Proving the ground-state spin of a seven-site cluster with eight bonds as a hopping varies

The seven sites have one orbital each, and the eight bonds are 1–2–3–4–5–6, 2–4, 3–5 and 5–7. The Hamiltonian is H = −t Σ hᵢⱼ + U Σ nᵢ↑nᵢ↓, where hᵢⱼ = Σσ (c†ᵢσ cⱼσ + h.c.) hops along a bond. Here t = −1 and U = 12, so energies are in units of |t|.

Let H(λ) be this Hamiltonian with the hopping on 2–3 and 2–4 multiplied by λ. E(S) is the finite model's lowest energy with four electrons and total spin S. Which spin is lowest at each point of 1.6 ≤ λ ≤ 2.4?

Lower bounds are rounded down (after a tiny safety margin that can shift even round values), intervals where the spin is proved are rounded inwards, and those that contain a crossing outwards. Percentages come from the printed intervals.

Values on a grid prove nothing in between, but each E is a minimum of functions linear in λ, and so is concave. It therefore lies above the chord through any two lower bounds, between their points, and below the straight line ⟨H(λ)⟩ of any one trial state, whose slope is that state's hopping energy on the scaled bonds per unit λ. The lower bounds below come from verified Cholesky factorizations (the numbers of multiplets are 196 for S = 0 and 210 for S = 1; 0.1 s in all), and the lines from the lowest state at each point, rounded upwards.

λ | E(0) ≥ | line above E(0) | E(1) ≥ | line above E(1) | other spins ≥
1.6 | −5.1896 | −3.2387 − 1.2192λ | −5.2634 | −3.43 − 1.1457λ | −4.8255
2 | −5.7069 | −2.9941 − 1.3563λ | −5.7493 | −3.1922 − 1.2784λ | −5.2780
2.15 | −5.9304 | −1.9749 − 1.8397λ | −5.9443 | −3.1039 − 1.321λ | −5.4566
2.4 | −6.4001 | −1.7984 − 1.9173λ | −6.2829 | −2.9555 − 1.3863λ | −5.7623

The lines above E(1) from λ = 1.6 and 2 meet at λ ≈ 1.792, at a height of −5.4831. The nearest rival chord, under E(0), is at −5.4379 there and clears both ends too, so S = 1 on that whole interval. Between λ = 2.15 and 2.4, the chord under E(0) minus the line −3.1039 − 1.321λ above E(1) goes from 0.01365 to −0.1258, which gives S = 1 from 2.15 up to 2.174. Between λ = 2.4 and 2.15, the chord under E(1) minus the line −1.7984 − 1.9173λ above E(0) goes from 0.11702 to −0.023705, which gives S = 0 from 2.4 down to 2.193. The points were chosen one at a time, each near the middle of a long stretch that was still open. Using every interval's chords and the lines from its two ends, they decide this much:

point added | proved | share of the range left open
1.6 and 2.4 | S = 1 on (1.6, 1.8); S = 0 on (2.218, 2.4) | 52%
2 | S = 1 on (1.6, 2.092); S = 0 on (2.2, 2.4) | 14%
2.15 | S = 1 on (1.6, 2.174); S = 0 on (2.179, 2.4) | 0.63%

The triplet and the singlet cross somewhere in 2.174 ≤ λ ≤ 2.179. At λ = 2.15 their lines' slopes are −1.321 and −1.8397, so raising λ favours the singlet.